Bounds on ground-state correlations in the infinite-U Hubbard model on the dimerized chain at n = 5/6

Spin-½ electrons move on an infinite one-dimensional lattice with sites A and B in each cell, and the operators c are projected so that no site is doubly occupied. Each cell's bonds, with the far end's cell offset in brackets, are of two types:
  α (strong): A–B, with t = 1
  β (weak): B–A(1), with t = 0.7
Each site has two bonds.

  H = −Σ_bonds t T_ij,

with T_ij = Σ_σ (c†_iσ c_jσ + h.c.) and n_i = n_i↑ + n_i↓. There are n = 5/6 electrons per site, or 5/3 per cell, and e is the ground-state energy per site. What can be proved about ⟨S(B0)·S(A1)⟩ and ⟨T(A0,B0)⟩, with S_i the spin at i, and about other local means, in any ground state averaged over the translations and point symmetries of H? Sites are named by position, so B1 is site B of cell 1.

Bounds and proved ranges are rounded outwards (lower ends down, upper ends up), and a tiny safety margin can shift even round values. Percentages and ratios come from the printed numbers.

Averaging also over spin rotations changes none of the means bounded here. The state's expectation values (moments) have the given density, and obey four more kinds of constraint. Minimizing and maximizing a mean over all symmetric moments that do so is a semidefinite program, whose dual certifies the range.

Positivity: ⟨O†O⟩ ≥ 0 for every O on one bond, and for all linear combinations of the following. Operators are taken from windows: those of radius 0 to 7, counted in bonds, around the sites B0 A1 hold 2, 4, 6, 8, 10, 12, 14 and 16 sites. The largest supplies c_i. That of radius 4 supplies S_i; n_i; c†_i c_j; c_i c_j; ñ_i c_j; S_i c_j; S_i S_j; S_i c_l. Here a pair i, j is a bond; l is two bonds from i; ñ_i = n_i − 2/3. Adjoints and all spin components are included. Positivity is also imposed for all O on the sites A0 B0 A1 B1. These involve 667 moments and give e ≥ −0.27848.

Energy: a ground state lies below every trial state. Uncorrelated sites, filled at random, have energy 0. A Fermi sea with one fixed spin direction on each site (a net spin of 0.42 per site) gives e ≤ −0.27097. Matrix-product states of bond dimension 16 and 40 give e ≤ −0.27096 and −0.27097, the last with Sᶻ = 5/6 per cell. So the moments' energy is held below −0.27097.

Stationarity: ⟨[H, O]⟩ = 0 for every number-conserving O. A search among O of low degree gave 13 independent equations with no new moments, raising the bound to −0.27818.

Stability: the state is a ground state of H − μN for some chemical potential μ, so ⟨O†[H − μN, O]⟩ ≥ 0. This is imposed for linear combinations of one-site operators from the window of radius 4. Since μ is unknown, they have to conserve N. For Hermitian O it is the sum rule ⟨[O, [H, O]]⟩ ≥ 0:
  O = n(B0) gives ⟨T(A0,B0)⟩ + 0.7⟨T(B0,A1)⟩ ≥ 0.

The table has the proved ranges as constraints are added, and then as some are weakened again.
constraints | ⟨S(B0)·S(A1)⟩ | ⟨T(A0,B0)⟩ | seconds
single bonds and energy | −0.514 to 0.172 | 0.3086 to 0.3334 | <0.1
positivity and energy | −0.455 to 0.170 | 0.3087 to 0.3334 | 2
+ stationarity | −0.445 to 0.169 | 0.3106 to 0.3334 | 2
+ stability | −0.445 to 0.169 | 0.3106 to 0.3334 | 2
no energy ceiling | −0.626 to 0.209 | −0.0001 to 0.3334 | 1
no energy ceiling and no stability | −0.626 to 0.209 | −0.3334 to 0.3334 | 1
For ⟨S(B0)·S(A1)⟩, stationarity narrows the range by 1.8%. With no ceiling it is 1.4 times as wide. For ⟨T(A0,B0)⟩, stationarity narrows the range by 7.7%. With no ceiling it is 15 times as wide, and there stability cuts 50% of the range.

With all constraints, the proved ranges are these, beside uncertified values.
mean | bonds apart | proved range | best trial state | mean field
⟨T(A0,B0)⟩ | 1 | 0.3106 to 0.3334 | 0.3233 | 0.3233
⟨T(B0,A1)⟩ | 1 | 0.298 to 0.331 | 0.312 | 0.312
⟨T(A0,A1)⟩ | 2 | −0.302 to 0.186 | −0.276 | −0.276
⟨T(A0,B1)⟩ | 3 | −0.327 to 0.333 | 0.225 | 0.225
⟨T(B0,A2)⟩ | 3 | −0.430 to 0.408 | 0.199 | 0.199
⟨S(B0)·S(A1)⟩ | 1 | −0.445 to 0.169 | 0.168 | 0.168
⟨S(A0)·S(B0)⟩ | 1 | −0.455 to 0.169 | 0.167 | 0.167
⟨S(A0)·S(A1)⟩ | 2 | −0.350 to 0.171 | 0.169 | 0.169
⟨S(A0)·S(B1)⟩ | 3 | −0.495 to 0.175 | 0.170 | 0.170
⟨S(B0)·S(A2)⟩ | 3 | −0.548 to 0.250 | 0.171 | 0.171
⟨n(B0) n(A1)⟩ | 1 | 0.666 to 0.679 | 0.670 | 0.670
⟨n(A0) n(B0)⟩ | 1 | 0.6666 to 0.6739 | 0.6683 | 0.6683
⟨n(A0) n(A1)⟩ | 2 | 0.666 to 0.683 | 0.675 | 0.675
⟨n(A0) n(B1)⟩ | 3 | 0.666 to 0.700 | 0.682 | 0.682
⟨n(B0) n(A2)⟩ | 3 | 0.657 to 0.721 | 0.685 | 0.685
⟨n(A0) n(A2)⟩ | 4 | 0.664 to 0.721 | 0.690 | 0.690

The sign of the spin correlation is left open for ⟨S(B0)·S(A1)⟩, ⟨S(A0)·S(B0)⟩, ⟨S(A0)·S(A1)⟩, ⟨S(A0)·S(B1)⟩ and ⟨S(B0)·S(A2)⟩. The ranges exclude none of the mean-field values. The energy itself is known to 2.7% of the 0.27097 gained over the uncorrelated sites: −0.27818 ≤ e ≤ −0.27097.